Replacing the long-range repulsion in a C₁₁H₁₁ radical with one hexagon by a short-range lower bound

The molecule is C₁₁H₁₁, with the SMILES [CH2]C1=CC=CC(=CC=C)C1=C. Its 11 carbons, numbered in that order, have one π orbital each, and the 11 bonds are 1–2–…–9, 10–11, 2–10 and 6–10. The Hamiltonian is H = −t Σ hᵢⱼ + U Σ nᵢ↑nᵢ↓ + Σ Vᵢⱼ(nᵢ − 1)(nⱼ − 1), where hᵢⱼ = Σσ (c†ᵢσ cⱼσ + h.c.) hops along a bond. Here t = 2.4 eV and U = 11.26 eV. The geometry is idealized as flat, with bonds of 1.4 Å, regular rings, radial bonds from the rings and 120° angles in the chains; 10–6–7–8 and 6–7–8–9 are trans. The last sum has each pair of atoms once. At r Å apart, Vᵢⱼ is Ohno's form U/√(1 + (Ur/14.4)²) rounded to 0.01 eV, which at the shortest distances gives 7.59 eV at 1.40 Å, 5.25 eV at 2.425 Å and 4.68 eV at 2.80 Å.

E₀ is the lowest energy of this finite Pariser–Parr–Pople model with 11 π electrons. How much of the repulsion can a short-range model keep, while staying below it as an operator?

Bounds are rounded outwards (lower ones down, upper ones up), and the uniform repulsion W is rounded down. Errors come from the printed numbers.

Up to one-body terms the repulsion is ½Σᵢⱼ Vᵢⱼnᵢnⱼ, with Vᵢᵢ = U. Some of its rows are:
atom 1: 11.26, 7.59, 5.25, 3.67, 3.28, 3.67, 2.87, 2.31, 1.95, 5.25, 4.68
atom 2: 7.59, 11.26, 7.59, 5.25, 4.68, 5.25, 3.67, 2.87, 2.31, 7.59, 5.25
atom 3: 5.25, 7.59, 11.26, 7.59, 5.25, 4.68, 3.28, 2.77, 2.20, 5.25, 3.67
atom 4: 3.67, 5.25, 7.59, 11.26, 7.59, 5.25, 3.67, 3.28, 2.51, 4.68, 3.28
atom 5: 3.28, 4.68, 5.25, 7.59, 11.26, 7.59, 5.25, 4.68, 3.28, 5.25, 3.67
atom 6: 3.67, 5.25, 4.68, 5.25, 7.59, 11.26, 7.59, 5.25, 3.67, 7.59, 5.25

Put xᵢ = nᵢ − 1, so that Σxᵢ = 0; all eigenvalues below are on such neutral vectors. If V − W is positive semidefinite on them, dropping ½x·(V − W)x can only lower the energy. This is Onsager's argument, and it leaves the repulsion W and a one-body potential. The simpler model's ground state, tried in the full H, also gives an upper bound. A uniform on-site W can be as large as V's least eigenvalue, 1.639 eV, whose charge pattern is (0.12, −0.42, 0.27, −0.25, 0.31, −0.48, 0.23, −0.11, 0.02, 0.50, −0.18). With W = 1.63 eV, the dropped term's mean in H's numerical ground state is spread over V's eigenvectors as follows.

eigenvalue v | ⟨x²⟩ along it | ½(v − 1.63)⟨x²⟩
1.639 | 0.7215 | 0.003
2.278 | 0.6032 | 0.195
2.609 | 0.6034 | 0.295
3.044 | 0.5389 | 0.381
4.458 | 0.4273 | 0.604
5.012 | 0.3568 | 0.603
6.073 | 0.2466 | 0.548
10.123 | 0.1499 | 0.637
12.018 | 0.1188 | 0.617
18.158 | 0.0569 | 0.470

A small semidefinite program then chooses, for each of three ranges, a W that is positive semidefinite on neutral vectors and makes that mean nearly least, and V − W ⪰ 0 is checked exactly after rounding. The longest-ranged W is not shown. The table has each entry where some W isn't 0.

atom or pair | V | W on-site | W up to one bond
1 | 11.26 | 5.47 | 5.20
2 | 11.26 | 0.08 | 4.46
3 | 11.26 | 3.50 | 4.38
4 | 11.26 | 0.83 | 5.45
5 | 11.26 | 2.99 | 5.17
6 | 11.26 | 0.24 | 3.77
7 | 11.26 | 3.23 | 4.38
8 | 11.26 | 0.66 | 3.91
9 | 11.26 | 5.83 | 5.92
10 | 11.26 | 1.42 | 4.17
11 | 11.26 | 3.24 | 5.20
1–2 | 7.59 | 0 | 1.55
2–3 | 7.59 | 0 | 1.47
2–10 | 7.59 | 0 | 1.49
3–4 | 7.59 | 0 | 1.86
4–5 | 7.59 | 0 | 2.32
5–6 | 7.59 | 0 | 1.36
6–7 | 7.59 | 0 | 1.37
6–10 | 7.59 | 0 | 1.25
7–8 | 7.59 | 0 | 1.05
8–9 | 7.59 | 0 | 1.61
10–11 | 7.59 | 0 | 1.36

Each interacting model's energy is certified by Barta's inequality in Lieb's cone of spin-reflection-positive states, in about 0.9 s. The best determinant found gives −21.607 eV, which is 1.370 eV above the last row's upper bound. Errors are measured from that bound, as shares of this correlation energy.

W | largest eigenvalue of V − W | dropped term's mean in H's state | Σ⟨nᵢ↑nᵢ↓⟩ in the simpler model | E₀ ≥ | E₀ ≤ | lower bound's error
none (Hartree) | 18.16 | 7.470 | 2.70 | −32.384 | −20.608 | 687%
uniform on-site | 16.53 | 4.353 | 2.39 | −28.235 | −21.751 | 384%
on-site | 15.59 | 3.169 | 2.17 | −26.723 | −22.218 | 273%
up to one bond | 11.18 | 1.324 | 2.06 | −24.436 | −22.813 | 106%
up to two bonds | 5.47 | 0.766 | 1.99 | −23.800 | −22.913 | 60%
all of V | 0.00 | 0.000 | 1.91 | −22.978 | −22.977 | –

Cutting V off in the fluctuations x, while keeping the one-body potential, isn't safe. Taking U alone or U and the bonds' Vᵢⱼ as W leaves least eigenvalues of −9.62 and −11.16 eV in V − W, and gives energies of about −13.245 and −29.178 eV, the first of which is above E₀.